Exact dimer ground states of a spin-(1, 1, ½, ½) chain with two dimers per cell

Each cell n ∈ ℤ has spins aₙ, bₙ, cₙ and dₙ of lengths 1, 1, ½ and ½ (ħ = 1), in that order. With Tₙ = aₙ + bₙ and Uₙ = cₙ + dₙ,

H = D + λV, D = Σₙ [0.5 Tₙ² + 0.5 Uₙ²], V = Σₙ [cₙ·Tₙ₊₁ + cₙ·Tₙ + aₙ·Uₙ − bₙ·Uₙ].

Singlets on these dimers have energy 0. Bracket the range −λ₋ ≤ λ ≤ λ₊ in which no state is lower.

Bounds are rounded outwards (lower ones down, upper ones up), but values after ≈ are rounded to the nearest. Percentages come from the printed bounds.

If C is a spin, or a sum of spins, outside a dimer of total spin T, and has length at most ℓ, then −r T²/2 ≤ C·T ≤ ℓ T²/2, with r = 1 for ℓ = ½ and ℓ + 1 otherwise, the triplet being the worst case. H ≥ 0 as long as each dimer's term in D pays for its terms in λV.

For λ > 0, the terms of V, grouped by dimer, obey (cₙ₋₁ + cₙ)·Tₙ ≥ −2 Tₙ²/2 and aₙ·Uₙ − bₙ·Uₙ ≥ −(2 + 1) Uₙ²/2, so λ₊ ≥ 1/3. H is also the sum of the translates of

0.5 T₂² + 0.025 U₁² + 0.475 U₂² + λ[c₁·T₂ + c₂·T₂ + a₂·U₂ − 0.1 b₁·U₁ − 0.9 b₂·U₂],

which on b₁…d₂ first turns negative at |λ| = 0.4779 for total spin 0, 0.4617 for 1, 0.4641 for 2 and 0.5384 for 3 (and no sooner for any other), so λ₊ ≥ 0.461.

Any state with ⟨λV⟩ < 0 wins once |λ| > ⟨D⟩/|⟨V⟩|. Trial states that gained little or nothing are left out. As a product state that repeats every two cells, couple b₁ + c₁ (spin 3/2) with a₁ to total spin ½, pointing up, so that ⟨a₁·b₁⟩ = −5/3, ⟨a₁·c₁⟩ = −5/6, ⟨bᶻ₁⟩ = 5/9, ⟨cᶻ₁⟩ = 5/18 and ⟨aᶻ₁⟩ = −1/3; likewise b₂ + c₂ with a₂, pointing down; point d₁ up and d₂ down. Per cell this has ⟨D⟩ = 11/9 and ⟨V⟩ = −176/81, so λ₊ ≤ 9/16 ≈ 0.5625. The best state of a finite run, with singlets elsewhere, gives λ₊ ≤ 0.5232 on a₁…d₁ (total spin 1), 0.5108 on c₁…d₂ (1), 0.4915 on a₁…d₂ (1) and 0.4893 on c₁…d₃ (1). Matrix-product states of bond dimension χ give λ₊ ≤ 1.1612/2.3959 ≤ 0.4847 (χ = 8) and 1.0957/2.2716 ≤ 0.4824 (χ = 16). Sharing each term among its copies in a cluster, equally or optimally, gives these lower bounds on λ₊:

best cluster tried of each length | equal shares | optimized | short of 0.4824 by | time
c₁…d₂ | 0.331 | 0.461 | 4.4% | 0.02 s
b₁…d₂ | 0.400 | 0.461 | 4.4% | 0.04 s
a₁…d₂ | 0.444 | 0.4764 | 1.2% | 0.1 s
d₁…d₃ | 0.444 | 0.4764 | 1.2% | 0.7 s
c₁…d₃ | 0.379 | 0.4767 | 1.2% | 3 s

So 0.4767 ≤ λ₊ ≤ 0.4824. The lower bound comes from the row c₁…d₃, and the upper from the state with χ = 16, by separate certificates that are not printed.

For λ < 0, the terms of −V, grouped by dimer, obey −(cₙ₋₁ + cₙ)·Tₙ ≥ −Tₙ²/2 and bₙ·Uₙ − aₙ·Uₙ ≥ −(2 + 1) Uₙ²/2, so λ₋ ≥ 1/3.

As a product state that repeats every cell, couple a₁ + d₁ (spin 3/2) with b₁ to total spin ½, pointing up, so that ⟨a₁·b₁⟩ = −5/3, ⟨b₁·d₁⟩ = −5/6, ⟨aᶻ₁⟩ = 5/9, ⟨dᶻ₁⟩ = 5/18 and ⟨bᶻ₁⟩ = −1/3; point c₁ up. Per cell this has ⟨D⟩ = 11/9 and ⟨V⟩ = 2, so λ₋ ≤ 11/18 ≈ 0.6111. Finite runs give λ₋ ≤ 0.5982 on c₁…d₂ (total spin 1), 0.5846 on a₁…d₂ (1) and 0.5830 on c₁…d₃ (1). Matrix-product states give λ₋ ≤ 1.3868/2.4160 ≤ 0.5741 (χ = 4) and 1.3540/2.3678 ≤ 0.5719 (χ = 8). Clusters give these lower bounds on λ₋:

best cluster tried of each length | equal shares | optimized | short of 0.5719 by | time
c₁…d₂ | 0.376 | 0.5702 | 0.30% | 0.03 s
b₁…d₂ | 0.4999 | 0.5702 | 0.30% | 0.05 s
a₁…d₂ | 0.548 | 0.5707 | 0.21% | 0.2 s
d₁…d₃ | 0.548 | 0.5707 | 0.21% | 0.5 s
c₁…d₃ | 0.444 | 0.5711 | 0.14% | 2 s

So 0.5711 ≤ λ₋ ≤ 0.5719. The lower bound comes from the row c₁…d₃, and the upper from the state with χ = 8, by separate certificates that are not printed.